The magnetization curve of a spin-(½, ½, 2) Heisenberg strip with three sites, one square and four pentagons per cell

Each cell n ∈ ℤ has spins aₙ, bₙ and cₙ of lengths ½, ½ and 2 (ħ = 1), and

H = H₀ − h Sᶻ_total, with H₀ = Σₙ [aₙ·bₙ + aₙ·cₙ + cₙ·bₙ₊₁ + bₙ·aₙ₊₁ + cₙ·cₙ₊₁].

Bound M, the ground state's Sᶻ per cell, for h ≥ 0.

Bounds on energies, M and h are rounded outwards (lower ones down, upper ones up). Widths come from the printed bounds.

Let e(h) be the ground-state energy per cell. At h = 6, the translates of

K = a₂·b₂ + a₂·c₂ + c₁·b₂ + b₁·a₂ + c₁·c₂ − 6 aᶻ₂ − 0.55 bᶻ₁ − 5.45 bᶻ₂ − 3 cᶻ₁ − 3 cᶻ₂

add up to H. The lowest sectors of K begin at −13.584 for total Sᶻ = 3/2 (28 states), −13.971 for 5/2 (20), −13.9724 for 7/2 (12) and −13.241 for 9/2 (5). So e(6) ≥ −13.973.

Below, L ≤ e comes in the same way from clusters of up to eight spins, with optimized weights. These are separate certificates, which are not printed, and L(6) = −13.538 improves on the bound from K. A matrix-product state with ⟨H₀⟩ ≤ ε and magnetization m (both rounded safely) gives e ≤ U = ε − hm, rounded up. Reversing all spins shows that M ≥ 0 for h > 0. A ground state at h is a trial state at h′, so (h′ − h)M ≤ U(h) − L(h′), and the best h′ on each side gives the last column. A cluster certificate proves M = 3 for h > 9.317.

h | ε | m | U | L | proved M
0 | −7.106 | 0 | −7.106 | −7.402 | within ±0.47
0.75 | −7.0159 | 0.2202 | −7.181 | −7.511 | 0 to 0.73
1.5 | −6.6997 | 0.5 | −7.4497 | −7.805 | 0.03 to 1.00
2.25 | −6.1554 | 0.7903 | −7.9335 | −8.275 | 0.28 to 1.27
3 | −5.4264 | 1.0685 | −8.6319 | −8.94 | 0.55 to 1.52
3.75 | −4.563 | 1.3247 | −9.5306 | −9.833 | 0.83 to 1.73
4.5 | −3.5888 | 1.5612 | −10.6142 | −10.898 | 1.11 to 1.95
5.25 | −2.5041 | 1.7838 | −11.869 | −12.113 | 1.35 to 2.12
6 | −1.3012 | 1.9977 | −13.2874 | −13.538 | 1.59 to 2.34
6.75 | 0.0311 | 2.2068 | −14.8648 | −15.047 | 1.83 to 2.50
7.5 | 1.5054 | 2.4137 | −16.5973 | −16.783 | 2.06 to 2.68
8.25 | 3.1443 | 2.6218 | −18.4855 | −18.609 | 2.29 to 2.83
9 | 5.0191 | 2.839 | −20.5319 | −20.607 | 2.56 to 2.96
9.75 | 6.5 | 3 | −22.75 | −22.75 | 3

The trial magnetization rises at every step of this grid until it saturates.

At h = 4.5, the rows 3 and 6 give (−8.94 + 10.6142)/1.5 ≤ M ≤ (−10.6142 + 13.538)/1.5. That interval depends on the cluster (a run of sites in the order a₁, b₁, c₁, a₂, …) as follows.

best of up to three clusters of each length, by the sum of both L | L(3) | L(6) | M(4.5) | width, as a part of saturation | time
b₁…c₂ | −9.94 | −13.973 | 0.44 to 2.24 | 60% | 0.1 s
a₁…c₂ | −9.628 | −13.873 | 0.65 to 2.18 | 51% | 0.2 s
c₁…c₃ | −8.94 | −13.543 | 1.11 to 1.96 | 28% | 1 s
first table (up to 8 spins) | −8.94 | −13.538 | 1.11 to 1.95 | 28% | 2 s

The rounded table can't prove an exactly flat plateau, but it limits how wide one can be. A state of magnetization M has ⟨H₀⟩ ≥ L + hM for every row of the first table. To be a ground state it must lie at or below every trial energy, which is possible only between the fields listed here for chosen values of M.

M | ⟨H₀⟩ ≥ | lowest h | highest h
0 | −7.402 | 0 | (−6.6997 + 7.402)/0.5 ≤ 1.41
1 | −5.94 | (−5.94 + 6.6997)/(1 − 0.5) ≥ 1.51 | (−3.5888 + 5.94)/(1.5612 − 1) ≤ 4.19
2 | −1.538 | (−1.538 + 3.5888)/(2 − 1.5612) ≥ 4.67 | (1.5054 + 1.538)/(2.4137 − 2) ≤ 7.36